Adsorbed layer on the centred square lattice, with a hard core, V₃, V₃′, V₄ and ε_B

The infinite centred square lattice consists of the integer points (x, y), of type A where x + y is even and B where it is odd, with metric R² = x² + y². Each site has an occupation n = 0 or 1, and H = Σ V nᵢnⱼ, counting each pair once, with couplings labelled by symmetry class. No two particles may form a pair of class 1, 2 or 2′. A particle also costs ε_B on type B. The particles model adatoms on the top (A) and hollow (B) sites of an fcc(100) face, ignoring any lower symmetry of the substrate.

class | R² | example | pairs per site
1 | 1 | (0,0) to (1,0), A–B | 2
2 | 2 | (0,0) to (1,1), A–A | 1
2′ | 2 | (1,0) to (0,1), B–B | 1
3 | 4 | (0,0) to (2,0), A–A | 1
3′ | 4 | (−1,0) to (1,0), B–B | 1
4 | 5 | (0,0) to (2,1), A–B | 4

Bound the least energy per site E₀ at each coverage θ from 0 to close packing, for (V₃, V₃′, V₄, ε_B) = (20, 7, −15, 8), (5, 4, 1, 2), (12, 4, 4, 9), (4, 4, 1, 0) and (20, 9, 17, 7).

With spatial averages θ = ⟨n⟩ and P = ⟨nᵢnⱼ⟩, the energy per site is E = V₃P₃ + V₃′P₃′ + 4V₄P₄ + (1/2)ε_B θ_B. An inequality that holds in every state of a small cluster can be averaged over all the cluster's symmetry images. That makes it a linear constraint on these moments in any configuration, periodic or not. Below, a, b, c, … are the values on a cluster's sites, in order, and brackets give the classes of their pairs. Coexisting domains of two structures attain the chord between their points (θ, E). Kanamori's method proves a chord to be E₀ by writing E minus the chord as a sum of nonnegative terms. Overall θ = (θ_A + θ_B)/2.

For (20, 7, −15, 8), E = 4θ_B + 20P₃ + 7P₃′ − 60P₄. A search of periodic cells suggests these structures, with moments (θ_A, θ_B, P₃, P₃′, P₄):
I: the empty lattice; (0, 0, 0, 0, 0); θ = 0, E = 0
II: particles only where 2x + y ≡ 0 mod 5 (10-site √5×√5 cell); (1/5, 1/5, 0, 0, 1/10); θ = 1/5, E = −26/5
III: particles only where 2x + y ≡ 0 mod 4 (8-site cell); (1/4, 1/4, 1/8, 1/8, 1/8); θ = 1/4, E = −25/8

On the triangle a (0,−1), b (2,0), c (1,1) [types BAA; bc excluded; ab, ac in class 4], the integer N = b+c−a has ⟨N⟩ = 2θ_A − θ_B and ⟨N²⟩ = 2θ_A + θ_B − 4P₄, so N(N−1) ≥ 0 gives L₁ = θ_B − 2P₄ ≥ 0.
On the triangle a (0,0), b (2,1), c (1,2) [types ABB; bc excluded; ab, ac in 4], (b+c−a)(b+c−a−1) ≥ 0 gives L₂ = θ_A − 2P₄ ≥ 0.
Chord I–II is exact, as E + 26θ = 17L₁ + 13L₂ + 20P₃ + 7P₃′ ≥ 0.
On the centred square a (1,−1), b (0,0), c (1,0), d (2,0), e (1,1) [types AABAA; ab, ac, ad, bc, be, cd, ce, de excluded; ae, bd in 3], N = a+b+c+d+e has ⟨N⟩ = 4θ_A + θ_B and ⟨N²⟩ = 4θ_A + θ_B + 4P₃, so (N−1)(N−2) ≥ 0 gives L₃ = 1 − 4θ_A − θ_B + 2P₃ ≥ 0.
On the centred square a (0,−1), b (−1,0), c (0,0), d (1,0), e (0,1) [types BBABB; ab, ac, ad, bc, be, cd, ce, de excluded; ae, bd in 3′], N = a+b+c+d+e has ⟨N⟩ = θ_A + 4θ_B and ⟨N²⟩ = θ_A + 4θ_B + 4P₃′, so (N−1)(N−2) ≥ 0 gives L₄ = 1 − θ_A − 4θ_B + 2P₃′ ≥ 0.
Chord II–III is exact, as E − ((83/2)θ − 27/2) = (29/4)L₁ + (91/4)L₂ + 10L₃ + (7/2)L₄ ≥ 0.
On the square a (0,0), b (1,0), c (0,1), d (1,1) [types ABBA; all pairs excluded], only one particle fits, so L₅ = 1 − 2θ_A − 2θ_B ≥ 0.
Also 1/4 − θ = (1/4)L₅, so III is close-packed.

So at chemical potential μ the ground state has θ = 1/5 for −26 < μ < 83/2. A linear program at fixed θ also bounds E₀, starting from the range that the one-site moments leave each term alone (Fréchet's inequalities). The table gives its bound at the θ of II and III as larger clusters are admitted, and the worst gap there, relative to |E| = 26/5 of II.

θ | 1/5 | 1/4 | gap
each term alone (Fréchet) | −56/5 | −14 | 209%
plus L on ≤ 3 sites | −26/5 | −13/2 | 65%
plus L on ≤ 4 sites | −26/5 | −13/2 | 65%
plus L on ≤ 5 sites | −26/5 | −25/8 | 0

For (5, 4, 1, 2), E = θ_B + 5P₃ + 4P₃′ + 4P₄. The candidates are:
I: θ = 0, E = 0
IV: particles only at (0,0), with periods (2,2), (2,−2) (8-site 2×2 cell); (1/4, 0, 0, 0, 0); θ = 1/8, E = 0
II: θ = 1/5, E = 3/5
III: θ = 1/4, E = 15/8

Chord I–IV is exact, as E = θ_B + 5P₃ + 4P₃′ + 4P₄ ≥ 0.
On a (0,−1), b (1,−1), c (0,0), d (1,0), e (2,0), f (0,1), g (1,1) [types BAABABA; ab, ac, ad, bc, bd, be, cd, cf, cg, de, df, dg, eg, fg excluded; bg, ce in 3; af in 3′; ae, ag, bf, ef in 4], N = a+b+c+d+e+f+g has ⟨N⟩ = 4θ_A + 3θ_B and ⟨N²⟩ = 4θ_A + 3θ_B + 4P₃ + 2P₃′ + 8P₄, so (N−1)(N−2) ≥ 0 gives L₆ = 1 − 4θ_A − 3θ_B + 2P₃ + P₃′ + 4P₄ ≥ 0.
Chord IV–II is exact, as E − (8θ − 1) = L₆ + 3P₃ + 3P₃′ ≥ 0.
On a (1,−1), b (0,0), c (1,0), d (2,0), e (0,1), f (1,1) [types AABABA; ab, ac, ad, bc, be, bf, cd, ce, cf, df, ef excluded; af, bd in 3; ae, de in 4], N = a+b+c+d+e+f has ⟨N⟩ = 4θ_A + 2θ_B and ⟨N²⟩ = 4θ_A + 2θ_B + 4P₃ + 4P₄, so (N−1)(N−2) ≥ 0 gives L₇ = 1 − 4θ_A − 2θ_B + 2P₃ + 2P₄ ≥ 0.
On a (0,−1), b (−1,0), c (0,0), d (1,0), e (0,1), f (1,1) [types BBABBA; ab, ac, ad, bc, be, cd, ce, cf, de, df, ef excluded; ae, bd in 3′; af, bf in 4], N = a+b+c+d+e+f has ⟨N⟩ = 2θ_A + 4θ_B and ⟨N²⟩ = 2θ_A + 4θ_B + 4P₃′ + 4P₄, so (N−1)(N−2) ≥ 0 gives L₈ = 1 − 2θ_A − 4θ_B + 2P₃′ + 2P₄ ≥ 0.
Chord II–III is exact, as E − ((51/2)θ − 9/2) = (5/4)L₃ + (5/4)L₄ + (5/4)L₇ + (3/4)L₈ ≥ 0.
So θ = 1/8 for 0 < μ < 8 and θ = 1/5 for 8 < μ < 51/2. At θ = 1/4 the linear program's bound, with Fréchet's inequalities always kept, drops from 15/8 to 7/4 without L₇ and 7/4 without L₈. No other single L matters there.

For (12, 4, 4, 9), E = (9/2)θ_B + 12P₃ + 4P₃′ + 16P₄. The candidates are:
I: θ = 0, E = 0
IV: θ = 1/8, E = 0
II: θ = 1/5, E = 5/2
V: particles only at (1,0), with periods (2,0), (0,2) (4-site √2×√2 cell); (0, 1/2, 0, 1/2, 0); θ = 1/4, E = 17/4

Chord I–IV is exact, as E = (9/2)θ_B + 12P₃ + 4P₃′ + 16P₄ ≥ 0.
Chord IV–II is exact, as E − ((100/3)θ − 25/6) = (23/6)L₆ + (1/3)L₇ + (11/3)P₃ + (1/6)P₃′ ≥ 0.
Chord II–V is exact, as E − (35θ − 9/2) = (1/6)L₄ + (11/3)L₆ + (2/3)L₇ + (10/3)P₃ ≥ 0.
So θ = 1/8 for 0 < μ < 100/3 and θ = 1/5 for 100/3 < μ < 35. At θ = 1/4 the linear program's bound drops from 17/4 to 25/6 without L₇. No other single L matters there.

For (4, 4, 1, 0), E = 4P₃ + 4P₃′ + 4P₄. The candidates are:
I: θ = 0, E = 0
VI: particles only at (1,0), with periods (2,2), (2,−2) (8-site 2×2 cell); (0, 1/4, 0, 0, 0); θ = 1/8, E = 0
VII: particles only where 5x − y ≡ 0, 9 mod 12 (12-site cell); (1/6, 1/6, 0, 0, 1/24); θ = 1/6, E = 1/6
II: θ = 1/5, E = 2/5
III: θ = 1/4, E = 3/2

Chord I–VI is exact, as E = 4P₃ + 4P₃′ + 4P₄ ≥ 0.
On a (−1,0), b (0,0), c (1,0), d (2,0), e (−1,1), f (0,1), g (1,1), k (2,1), l (0,2), m (1,2) [types BABAABABAB], add these lines, whose means follow the arrows:
  −(b + e + g + l) → −4θ_A
  −(c + f + k + m) → −4θ_B
  bl + eg → 2P₃
  cm + fk → 2P₃′
  al + bk + bm + ce + cl + dm + em + kl → 8P₄
  ek − ad → 0, in a further class 6, with R² = 9
Over 43 allowed states the least sum is −1, so L₉ = 1 − 4θ_A − 4θ_B + 2P₃ + 2P₃′ + 8P₄ ≥ 0.
Chord VI–VII is exact, as E − (4θ − 1/2) = (1/2)L₉ + 3P₃ + 3P₃′ ≥ 0.
On a (0,0), b (1,0), c (2,0), d (0,1), e (1,1), f (2,1), g (1,2) [types ABABABB; ab, ad, ae, bc, bd, be, bf, ce, cf, de, dg, ef, eg, fg excluded; ac in 3; bg, df in 3′; af, ag, cd, cg in 4], N = a+b+c+d+e+f+g has ⟨N⟩ = 3θ_A + 4θ_B and ⟨N²⟩ = 3θ_A + 4θ_B + 2P₃ + 4P₃′ + 8P₄, so (N−1)(N−2) ≥ 0 gives L₁₀ = 1 − 3θ_A − 4θ_B + P₃ + 2P₃′ + 4P₄ ≥ 0.
Chord VII–II is exact, as E − (7θ − 1) = (1/2)L₆ + (1/2)L₁₀ + (5/2)P₃ + (5/2)P₃′ ≥ 0.
Chord II–III is exact, as E − (22θ − 4) = L₃ + L₄ + L₇ + L₈ ≥ 0.
So θ = 1/8 for 0 < μ < 4, θ = 1/6 for 4 < μ < 7 and θ = 1/5 for 7 < μ < 22. At θ = 1/4 the linear program's bound drops from 3/2 to 7/5 without L₇ and 7/5 without L₈. No other single L matters there.

For (20, 9, 17, 7), E = (7/2)θ_B + 20P₃ + 9P₃′ + 68P₄. The candidates are:
I: θ = 0, E = 0
IV: θ = 1/8, E = 0
V: θ = 1/4, E = 25/4

Chord I–IV is exact, as E = (7/2)θ_B + 20P₃ + 9P₃′ + 68P₄ ≥ 0.
Chord IV–V is exact, as E − (50θ − 25/4) = (7/4)L₇ + (9/2)L₉ + (15/2)P₃ + (57/2)P₄ ≥ 0.
So θ = 1/8 for 0 < μ < 50.

The searches whose results were kept took 0.1 s, with candidate clusters and inequalities already listed.